Density-matrix bounds for HMgNH₂ as the orbital space grows

The model geometry is planar C2v, with these bond lengths in Å: Mg–N 1.89; N–H1, N–H2 1.01; Mg–H3 1.72. Angles: N–Mg–H3 180°, H1–N–Mg 126°. H(M) is the Coulomb Hamiltonian of 10 electrons in the 5 highest filled orbitals of restricted Hartree–Fock/def2-SVP and the first M − 5 of their MP2 natural virtual orbitals, with 6 inner orbitals (4 a₁, 1 b₁, 1 b₂) kept full. This finite model is defined by its integrals in double precision, and its lower bounds say nothing about the continuum.

Orbitals (C2v labels; main atomic weights; outer means beyond the valence shells):
1 (a₁): σ(N–H); N 2s 65%, H1/H2 1s 31%
2 (b₂): σ(N–H); N 2p 60%, H1/H2 1s 40%
3 (a₁): σ(Mg–N); N 2p 70%, Mg 3s 12%
4 (a₁): σ(Mg–H3); H3 1s 71%, Mg 3s 16%
5 (b₁): N 2pπ
6 (b₁): partly outer N p
7 (a₁): σ*(Mg–N); Mg 3s 33%, N 2p 18%, H1/H2 1s 13%, non-valence 20%
8 (b₂): σ*(N–H); H1/H2 1s 54%, N 2p 35%
9 (a₁): σ*(Mg–N, N–H); H1/H2 1s 43%, N 2s 26%, non-valence 10%
10 (a₁): σ*(Mg–H3); Mg 3p 55%, H3 1s 17%, non-valence 14%
11 (b₂): outer

E(M) is its lowest singlet eigenvalue, in millihartree (mEh) from the Hartree–Fock determinant Φ, at −255.6840 hartree. How tight are the lower bounds at M = 6, 7, 8, 9, 10 and 11, and does a bound for one space hold in the next?

Energy bounds are rounded outwards (lower ones down, upper ones up), and the tabulated MP2, CCSD and CCSD(T) energies towards E. The gaps and percentages that follow come from the printed numbers, and are rounded up where marked ≤.

⟨H⟩ is linear in the one- and two-electron density matrices (the moments), so its minimum under conditions that every state obeys is a lower bound, here certified in interval arithmetic. The minimizing moments are called the optimum. With annihilators a, occupations n = a†a and their total N, ⟨B†B⟩ ≥ 0 for any linear combination B of monomials aa (D), a†a† (Q) or a†a (G). For aaa (T1) or a†aa (T2), the three-electron terms cancel in ⟨B†B + BB†⟩ ≥ 0. The moments are spin-invariant, and obey the sum rules ⟨X(N − 10)⟩ = ⟨XS_z⟩ = 0 for X = 1 or a†a.

The MP2 occupations of orbitals 6 to 11 are 0.026, 0.024, 0.022, 0.016, 0.010, 0.0083. Full CI gives the trial states Ψ, which are numerically exact.
M | determinants | totally symmetric singlet functions | distinct moments | E ≤
6 | C(6,5)² = 36 | 10 | 135 | −13.0451
7 | C(7,5)² = 441 | 70 | 245 | −38.5728
8 | C(8,5)² = 3,136 | 328 | 352 | −69.4459
9 | C(9,5)² = 15,876 | 1,436 | 570 | −105.451
10 | C(10,5)² = 63,504 | 5,180 | 890 | −124.837
11 | C(11,5)² = 213,444 | 15,800 | 1,225 | −134.358

Lower bounds, each with its gap over the correlation energy −E(M) and its seconds:
M | DQ | DQG | DQG+T1 | DQG+T1+T2
6 | −13.0452 (≤ 0.00077%, 0.02) | −13.0452 (≤ 0.00077%, 0.04) | −13.0452 (≤ 0.00077%, 0.06) | −13.0452 (≤ 0.00077%, 0.2)
7 | −126.9 (229%, 0.04) | −39.175 (1.6%, 0.08) | −39.026 (1.2%, 0.1) | −38.6423 (0.18%, 0.8)
8 | −400 (476%, 0.05) | −71.68 (3.2%, 0.1) | −70.880 (2.1%, 0.2) | −69.6173 (0.25%, 1.4)
9 | −788 (647%, 0.1) | −117.71 (12%, 0.2) | −109.57 (3.9%, 0.5) | −105.846 (0.37%, 4.1)
10 | −1260 (909%, 0.5) | −138.28 (11%, 0.6) | −129.43 (3.7%, 1.3) | −125.256 (0.34%, 11)
11 | −1584 (1079%, 0.7) | −155.5 (16%, 1.1) | −142.38 (6.0%, 2.6) | −134.866 (0.38%, 28)
At M = 6 there are only two holes, for which Q is exact.

At M = 7 (moments are uncertified), the DQG optimum violates T1, for example on orbitals 3 [σ(Mg–N)], 5 [N 2pπ], 6 [partly outer N p] and 7 [σ*(Mg–N)]. Take B₁ = a₇↓a₅↑a₃↑ and B₂ = a₆↑a₅↓a₅↑ (braces are anticommutators).
rounded mean of | Ψ | DQG
{B₁†, B₁} = n₃↑n₅↑n₇↓ + (1−n₃↑)(1−n₅↑)(1−n₇↓) = 1 − n₃↑ − n₅↑ − n₇↓ + n₃↑n₅↑ + n₃↑n₇↓ + n₅↑n₇↓ | 0.00352 | 0.00329
{B₂†, B₂} = n₅↑n₅↓n₆↑ + (1−n₅↑)(1−n₅↓)(1−n₆↑) | 0.00032 | 0.00003
{B₁†, B₂} = −[n₅↑ + (1−n₅↑)]a†₃↑a†₇↓a₆↑a₅↓ = −a†₃↑a†₇↓a₆↑a₅↓ | 0.00077 | 0.00068
In the last column the cross term's size exceeds the Cauchy–Schwarz limit √(0.00329×0.00003) = 0.00031. For B = B₁ − 4B₂, ⟨B†B + BB†⟩ = 0.00329 + 16×0.00003 − 8×0.00068 = −0.00167, against 0.00248 in Ψ. Alone, this 2×2 block gives E ≥ −39.172, closing 0.5% of the gap.

At M = 7, the DQG optimum violates T2, for example on orbitals 3 [σ(Mg–N)], 5 [N 2pπ], 6 [partly outer N p] and 7 [σ*(Mg–N)]. Take B₁ = a†₆↓a₇↑a₆↑ and B₂ = a†₃↓a₆↑a₅↑.
rounded mean of | Ψ | DQG
{B₁†, B₁} = n₆↑(1−n₆↓)n₇↑ + (1−n₆↑)n₆↓(1−n₇↑) = n₆↓ − n₆↑n₆↓ + n₆↑n₇↑ − n₆↓n₇↑ | 0.00313 | 0.00297
{B₂†, B₂} = (1−n₃↓)n₅↑n₆↑ + n₃↓(1−n₅↑)(1−n₆↑) | 0.00022 | −0.00005
{B₁†, B₂} = −[n₆↑ + (1−n₆↑)]a†₃↓a†₇↑a₆↓a₅↑ = −a†₃↓a†₇↑a₆↓a₅↑ | 0.00077 | 0.00068
The last column's −0.00005 for B₂ is already impossible, and the cross term makes it worse. For B = B₁ − 3B₂, ⟨B†B + BB†⟩ = 0.00297 − 9×0.00005 − 6×0.00068 = −0.00156, against 0.00049 in Ψ. Alone, this 2×2 block gives E ≥ −39.159, closing 2.7% of the gap.

At M = 8, the DQG optimum violates T1, for example on orbitals 5 [N 2pπ], 6 [partly outer N p] and 7 [σ*(Mg–N)]. For B = a₇↑a₆↑a₅↑, {B†, B} = n₅↑n₆↑n₇↑ + (1−n₅↑)(1−n₆↑)(1−n₇↑) = 1 − n₅↑ − n₆↑ − n₇↑ + n₅↑n₆↑ + n₅↑n₇↑ + n₆↑n₇↑ has the mean 0.0002 in Ψ, but −0.0004 in that optimum. Alone, this inequality gains next to nothing.

At M = 8, the DQG optimum violates T2, for example on orbitals 2 [σ(N–H)], 3 [σ(Mg–N)], 7 [σ*(Mg–N)] and 8 [σ*(N–H)]. Take B₁ = a†₈↓a₈↑a₃↑ and B₂ = a†₇↓a₈↑a₂↑.
rounded mean of | Ψ | DQG
{B₁†, B₁} = n₃↑n₈↑(1−n₈↓) + (1−n₃↑)(1−n₈↑)n₈↓ = n₈↓ + n₃↑n₈↑ − n₃↑n₈↓ − n₈↑n₈↓ | 0.0057 | 0.0044
{B₂†, B₂} = n₂↑(1−n₇↓)n₈↑ + (1−n₂↑)n₇↓(1−n₈↑) | 0.0008 | −0.0002
{B₁†, B₂} = −[n₈↑ + (1−n₈↑)]a†₃↑a†₇↓a₈↓a₂↑ = −a†₃↑a†₇↓a₈↓a₂↑ | −0.0010 | −0.0017
The last column's −0.0002 for B₂ is already impossible, and the cross term makes it worse. For B = B₁ + 2B₂, ⟨B†B + BB†⟩ = 0.0044 − 4×0.0002 − 4×0.0017 = −0.0032, against 0.0049 in Ψ. Alone, this 2×2 block gives E ≥ −71.66, closing 0.9% of the gap.

The best bounds enclose the fall in E at each step. The last two columns name the first trial state that lies below the smaller space's lower bound.
step | at least | at most | undercuts DQG | undercuts DQ
6 → 7 | −13.0452 − (−38.5728) = 25.5276 | −13.0451 − (−38.6423) = 25.5972 | M = 7 | M = 7
7 → 8 | −38.6423 − (−69.4459) = 30.8036 | −38.5728 − (−69.6173) = 31.0445 | M = 8 | M = 11
8 → 9 | −69.6173 − (−105.451) = 35.8337 | −69.4459 − (−105.846) = 36.4001 | M = 9 | none here
9 → 10 | −105.846 − (−124.837) = 18.991 | −105.451 − (−125.256) = 19.805 | M = 10 | none here
10 → 11 | −125.256 − (−134.358) = 9.102 | −124.837 − (−134.866) = 10.029 | none here | none here
So a bound does not carry over: the best one for M = 6, 7, 8, 9 or 10 is provably false in the next space.

Floating-point approximations, and the side of E(M) on which the bounds put them:
M | MP2 | CCSD | CCSD(T)
6 | −9.0 above | −13.0451 undecided | −13.0451 undecided
7 | −32.5 above | −38.472 above | −38.496 above
8 | −65.3 above | −69.06 above | −69.16 above
9 | −98.0 above | −104.70 above | −104.94 above
10 | −111.2 above | −124.04 above | −124.28 above
11 | −120.0 above | −133.43 above | −133.76 above
With all 36 virtual orbitals, MP2 gives −215.3.